Anticommutation bounds for the Kitaev model on a 13-site fragment of the face-centred cubic lattice

With Pauli matrices X, Y, Z on 13 sites, H is the sum of
−2XᵢXⱼ on i–j = 1–4, 2–5, 6–8, 7–11, 9–12, 10–13
−3YᵢYⱼ on i–j = 2–4, 3–5, 6–9, 7–10, 8–12, 11–13
−2ZᵢZⱼ on i–j = 4–9, 5–10, 6–12, 7–13
Bound its lowest eigenvalue E₀.

Bounds are rounded outwards (lower ones down, upper ones up). Percentages come from the printed bounds.

The 16 terms alone give E₀ ≥ −10×2 − 6×3 = −38. If strings P anticommute in pairs, (Σ cP)² = Σ c². Split H into such groups, and add up their minima:
  −2X₁X₄ − 3Y₂Y₄ − 2Z₄Z₉ ≥ −√17
  −2X₂X₅ − 3Y₃Y₅ ≥ −√13
  −2X₆X₈ − 3Y₈Y₁₂ − 2Z₆Z₁₂ ≥ −√17
  −2X₇X₁₁ − 3Y₁₁Y₁₃ − 2Z₇Z₁₃ ≥ −√17
  −2X₉X₁₂ − 3Y₆Y₉ ≥ −√13
  −2X₁₀X₁₃ − 3Y₇Y₁₀ − 2Z₅Z₁₀ ≥ −√17
So E₀ ≥ −4×√17 − 2×√13 ≥ −23.704.

Halving some terms between two groups does better:
  −2X₁X₄ − 3Y₂Y₄ − Z₄Z₉ ≥ −√14
  −2X₂X₅ − 3Y₃Y₅ − 2Z₅Z₁₀ ≥ −√17
  −2X₆X₈ − 3Y₈Y₁₂ − 2Z₆Z₁₂ ≥ −√17
  −2X₇X₁₁ − 3Y₇Y₁₀ − Z₇Z₁₃ ≥ −√14
  −2X₉X₁₂ − 3Y₆Y₉ − Z₄Z₉ ≥ −√14
  −2X₁₀X₁₃ − 3Y₁₁Y₁₃ − Z₇Z₁₃ ≥ −√14
So E₀ ≥ −4×√14 − 2×√17 ≥ −23.213.

From above, take a stabilizer state with Y₂Y₄ = Y₃Y₅ = Y₆Y₉ = Y₇Y₁₀ = Y₈Y₁₂ = Y₁₁Y₁₃ = +1. The other 10 terms average 0, as each anticommutes with one of these (X₁X₄ with Y₂Y₄, X₂X₅ with Y₂Y₄, X₆X₈ with Y₆Y₉, X₇X₁₁ with Y₇Y₁₀, X₉X₁₂ with Y₆Y₉, X₁₀X₁₃ with Y₇Y₁₀, Z₄Z₉ with Y₂Y₄, Z₅Z₁₀ with Y₃Y₅, …). So E₀ ≤ −6×3 = −18.

A Lanczos vector on 8192 states certifies E₀ ≤ −22.55158. Relative to that upper bound, the groups are 2.9% off and the stabilizer state 20%. A moment bound minimizes ⟨H⟩ requiring only ⟨O†O⟩ ≥ 0, for O in the span of 1 and:
  the 39 single Paulis (20 moments after symmetry): no gain over −38
  the 16 terms, knowing only which anticommute (Lovász): E₀ ≥ −23.066, 2.3% off
  the terms, with their true products (109 moments): E₀ ≥ −23.066, 2.3% off
  + all strings on a site or bond (171 moments, 0.1 s): E₀ ≥ −22.775, 0.99% off
  + products of touching terms (390 moments, 0.2 s): E₀ ≥ −22.5612, 0.043% off
  + products of any two terms (1176 moments, 2 s): E₀ ≥ −22.55159, <0.001% off

Uncertified means of each type of term:
term | Lovász | last relaxation | a ground state
XX | 0.520 | 0.508 | 0.508
YY | 0.780 | 0.790 | 0.790
ZZ | 0.347 | 0.280 | 0.280